Vibrational levels v = 0 to 7 of ⁷⁵As³⁴S

The ²Π state of ⁷⁵As³⁴S, not rotating and with electron spin ignored, is modelled in cm⁻¹ on the whole line by

H = −1.846 d²/dx² + V, V = 41170y² − 100y³ − 400y⁴ − 800y⁵, y = 1 − e⁻ˣ < 1.

Here x = 1.6(r − 2.04) for a bond length r in Å, and the reduced mass 23.372 u gives the kinetic coefficient K = 1.846. V was fitted to CCSD(T)/def2-TZVPP energies from 1.84 to 2.30 Å (rms error 0.9 cm⁻¹ about its unrounded minimum) and made to keep a single well outside that range; the rounded numbers define H.

Enclose the eigenvalues E₀ < … < E₇. Could a single Morse curve have these 8 levels? All claims are about this model, not about experiment.

Bounds, including derived ones and any figure marked "at least", are rounded outwards (lower ones down, upper ones up). Unless stated otherwise, widths and differences come from the printed numbers.

A lower bound on E₇ from a trial function needs one on E₈ first. The Morse curve M = 39870y² lies under V, since V − M ≈ 1300y² − 100y³ − 400y⁴ − 800y⁵ is never negative for y ≤ 1 (Sturm's theorem). Its levels, 542.5865(v + ½) − 1.846(v + ½)², are lower bounds by the min–max principle: E₀ ≥ 270.8, E₁ ≥ 809.7, E₂ ≥ 1344.9, E₃ ≥ 1876.4, E₄ ≥ 2404.2, E₅ ≥ 2928.3, E₆ ≥ 3448.8, E₇ ≥ 3965.5 and E₈ ≥ 4478.6.

As trial functions take φ_v = exp(−(148.743 − v)x − 149.26e⁻ˣ) L_v^(297.486 − 2v)(298.52e⁻ˣ), with L a Laguerre polynomial. They are the eigenfunctions of a Morse curve close to 41126(y − 0.000114)², and their mean energies ε and variances σ² are rational. Kato's inequalities, ε − σ²/(β − ε) ≤ E_v ≤ ε + σ²/(ε − α) for E_(v−1) ≤ α < ε < β ≤ E_(v+1), pass each level's best bound so far to its neighbour. Going down, the first step is 4029.261022 − 2.0918/(4478.6 − 4029.261022) for E₇. Going up from E₀ ≤ 275.20521, the first step is 822.805768 + 0.66058/547.600558 for E₁.

v | ε | σ² | lower | upper
0 | 275.205201 | 0.2627 | 275.20472 | 275.20521
1 | 822.805768 | 0.66058 | 822.80455 | 822.80698
2 | 1366.642278 | 0.84729 | 1366.64070 | 1366.64384
3 | 1906.711717 | 0.84317 | 1906.71014 | 1906.71328
4 | 2443.011147 | 0.74423 | 2443.00974 | 2443.01254
5 | 2975.537695 | 0.72811 | 2975.53631 | 2975.53907
6 | 3504.288564 | 1.0590 | 3504.28654 | 3504.29057
7 | 4029.261022 | 2.0918 | 4029.25636 | 4029.26501

Lehmann's method uses all functions at once: if (H − λ)(H − 4478.6) is negative on a j-dimensional space, at least j levels lie between λ and 4478.6, and as at most 8 lie below that, E_(8−j) > λ. Take exp(−(141.743 + k)x − 149.26e⁻ˣ) for k = 0, …, N − 1, which span φ₀ to φ₇ at N = 8. With Ritz values from above, the widths for some of the levels, in parts per million of the fundamental (547.6 cm⁻¹), are as follows. The first row is the table above, and the others are taken before rounding. Only the first row's time includes optimizing the exponents.

functions | E₀ | E₁ | E₃ | E₅ | E₆ | E₇ | time
one each | 0.89 | 4.4 | 5.7 | 5.0 | 7.4 | 16 | 800 ms
N = 8 | <0.001 | <0.001 | <0.001 | 0.61 | 1.5 | 7.0 | 8 ms
N = 12 | <0.001 | <0.001 | <0.001 | <0.001 | <0.001 | 0.28 | 20 ms
N = 16 | <0.001 | <0.001 | <0.001 | <0.001 | <0.001 | <0.001 | 20 ms

For v = 3 and 4, ε is provably below E_v (by up to 0.00011), so the mean alone would have been a false upper bound. The best of these enclosures for ⁷⁵As³⁴S, rounded outwards, are:

v | E_v | E_v − 2E_(v−1) + E_(v−2)
0 | [275.20474, 275.20475] | –
1 | [822.80549, 822.80550] | –
2 | [1366.64221, 1366.64222] | [−3.76405, −3.76401]
3 | [1906.71180, 1906.71181] | [−3.76715, −3.76711]
4 | [2443.01126, 2443.01127] | [−3.77015, −3.77011]
5 | [2975.53763, 2975.53764] | [−3.77311, −3.77307]
6 | [3504.28803, 3504.28804] | [−3.77599, −3.77595]
7 | [4029.25961, 4029.25962] | [−3.77884, −3.77880]

A Morse spectrum has equal second differences, so these levels are not one. Extrapolating it from the lowest three gives 21E₂ − 35E₁ + 15E₀ for v = 7. That lies in [4029.36501, 4029.36572], and is too high by at least 0.10 cm⁻¹.

Gaps and ratios use the printed bounds unless stated. Intermediate decimals and uncertified values are each rounded from full precision.